Borromean windows of AAABB and its parts, in soft-core wells

Particles move in the three-dimensional continuum at zero total momentum, with H = Σkᵢpᵢ² + gΣxᵢⱼ v(rᵢⱼ), p = −i∇ and v(r) = 1.5 exp(−(r/0.7)²) − exp(−r²). Here k = ħ²/2m is 1 for A and 1/10 for B, and x is 0.91 for AA, 1 for AB and 0.091 for BB. Like particles are bosons. For AAA, AAB, ABB, AAAB, AABB and AAABB, numbered as written, bound the critical g above which H has negative spectrum. Which can be bound while none of their parts is?

Bounds are rounded outwards (lower ones down, upper ones up), which can only narrow a proved window. The table's ratios come from the printed bounds, and are also rounded outwards.

Counting nodes at zero energy shows that p² + gv first binds at g₀ ∈ [7.2314, 7.2315]. So a pair binds at g₀(kᵢ + kⱼ)/x, which is in [15.893, 15.894] for AA, [7.954, 7.955] for AB and [15.893, 15.894] for BB.
If the kinetic energy T is at least Σaᵢⱼpᵢⱼ², with each pᵢⱼ conjugate to rᵢⱼ, then H ≥ 0 for g ≤ g₀ min(a/x). The naive shares (kᵢ + kⱼ)/(number of bodies − 1) drop each pair's overall motion, and Hall and Post's (kᵢ + kⱼ)(mᵢ + mⱼ)/Σm do not. Better still, take a simplex with squared edges Dᵢⱼ, put (Dⱼₗ − Dᵢₗ)/2Dᵢⱼ of each spectator's pₗ into pᵢⱼ, match T whenever pᵢ = −pⱼ and the rest vanish, and tune D until a is nearly proportional to x. Shares and their equations are exact rationals, used unrounded, and decimals of a/x are rounded down. In the other direction, a trial state has negative energy above g = ⟨T⟩/⟨−Σxv⟩.

AAA. For AA, the naive a/x = 1.098 gives 7.940, and Hall and Post's 1.465 gives 10.594.

AAB. For AA and AB, the naive a/x = (1.098, 11/20) gives 3.977, and Hall and Post's (0.3663, 1.008) gives only 2.648. Edges D₁₂ = 48 and D₁₃ = 29 give p₁₂ = (p₁ − p₂)/2 and p₁₃ = (p₁ − p₃)/2 − (19/58)p₂. Matching needs
a₁₂ + 1.3698 a₁₃ ≈ 2
(1/4) a₁₂ + 1.0297 a₁₃ ≈ 1.1
so T ≈ 0.8042 p₁₂² + 0.8730 (p₁₃² + p₂₃²). Now a/x ≥ (0.8836, 0.8730), and nothing binds up to 6.313.

ABB. For AB and BB, the naive a/x = (11/20, 1.098) gives 3.977, and Hall and Post's (0.5761, 2.093) gives 4.166. Edges D₁₂ = 38 and D₂₃ = 23 give p₁₂ = (p₁ − p₂)/2 − (15/76)p₃ and p₂₃ = (p₂ − p₃)/2. Matching needs
1.4863 a₁₂ + (1/4) a₂₃ ≈ 1.1
0.1832 a₁₂ + a₂₃ ≈ 0.2
so T ≈ 0.7289 (p₁₂² + p₁₃²) + 0.06649 p₂₃². Now a/x ≥ (0.7288, 0.7306), and nothing binds up to 5.270.

AAAB. For AA and AB, the naive a/x = (0.7326, 11/30) gives 2.651, and Hall and Post's (0.3381, 0.9307) gives only 2.444. Edges D₁₂ = 88 and D₁₄ = 53 give p₁₂ = (p₁ − p₂)/2 and p₁₄ = (p₁ − p₄)/2 − (35/106)(p₂ + p₃). Matching needs
(3/2) a₁₂ + 1.3784 a₁₄ ≈ 2
(1/2) a₁₂ + 1.0577 a₁₄ ≈ 1.1
so T ≈ 0.6676 (p₁₂² + p₁₃² + p₂₃²) + 0.7244 (p₁₄² + p₂₄² + p₃₄²). Now a/x ≥ (0.7336, 0.7243), and nothing binds up to 5.237.

AABB. For AA, AB and BB, the naive a/x = (0.7326, 11/30, 0.7326) gives 2.651, and Hall and Post's (0.1998, 11/20, 1.998) gives only 1.444. Edges D₁₂ = 187, D₁₃ = 119 and D₃₄ = 59 give p₁₂ = (p₁ − p₂)/2, p₁₃ = (p₁ − p₃)/2 − (2/7)p₂ − (30/119)p₄ and p₃₄ = (p₃ − p₄)/2. Matching needs
a₁₂ + (121/49) a₁₃ = 2
(1/4) a₁₂ + 1.6127 a₁₃ + (1/4) a₃₄ ≈ 1.1
0.2458 a₁₃ + a₃₄ ≈ 0.2
so T ≈ 0.5457 p₁₂² + 0.5889 (p₁₃² + p₁₄² + p₂₃² + p₂₄²) + 0.05523 p₃₄². Now a/x ≥ (0.5996, 0.5889, 0.6069), and nothing binds up to 4.258.

AAABB. For AA, AB and BB, the naive a/x = (0.5494, 11/40, 0.5494) gives 1.988, and Hall and Post's (0.1911, 0.5260, 1.911) gives only 1.381. Edges D₁₂ = 136, D₁₄ = 85 and D₄₅ = 38 give p₁₂ = (p₁ − p₂)/2, p₁₄ = (p₁ − p₄)/2 − (3/10)(p₂ + p₃) − (47/170)p₅ and p₄₅ = (p₄ − p₅)/2. Matching needs
(3/2) a₁₂ + (64/25) a₁₄ = 2
(1/2) a₁₂ + 1.6840 a₁₄ + (1/4) a₄₅ ≈ 1.1
0.2998 a₁₄ + a₄₅ ≈ 0.2
so T ≈ 0.4677 (p₁₂² + p₁₃² + p₂₃²) + 0.5072 (p₁₄² + p₁₅² + p₂₄² + p₂₅² + p₃₄² + p₃₅²) + 0.04794 p₄₅². Now a/x ≥ (0.5139, 0.5072, 0.5267), and nothing binds up to 3.667.

Sums of correlated Gaussians (their number and time in brackets) give upper bounds. The last column is the critical g relative to the g at which one of the cluster's pairs first binds, so it is at most 1.
cluster | critical g ≥ | ≤, small basis | ≤, large basis | ratio
AAA | 10.594 | 12.727 (8, 0.2 s) | 12.657 (32, 2.5 s) | [0.666, 0.797]
AAB | 6.313 | 7.528 (8, 0.1 s) | 7.415 (32, 1 s) | [0.793, 0.933]
ABB | 5.270 | 6.331 (8, 0.09 s) | 6.296 (32, 0.7 s) | [0.662, 0.792]
AAAB | 5.237 | 6.696 (6, 0.2 s) | 6.597 (28, 3.0 s) | [0.658, 0.830]
AABB | 4.258 | 5.391 (10, 0.3 s) | 5.363 (48, 5.6 s) | [0.535, 0.675]
AAABB | 3.667 | 4.877 (6, 0.7 s) | 4.757 (28, 11 s) | [0.460, 0.599]
AAA is bound with no bound part for 12.657 < g ≤ 15.893. AAB is bound with no bound part for 7.415 < g ≤ 7.954. ABB is bound with no bound part for 6.296 < g ≤ 7.954. AAAB has negative spectrum before any pair does, but AAB is only excluded up to 6.313, so which of them binds first is undecided. AABB has negative spectrum before any pair does, but ABB is only excluded up to 5.270, so which of them binds first is undecided. AAABB has negative spectrum before any pair does, but AABB is only excluded up to 4.258, so which of them binds first is undecided.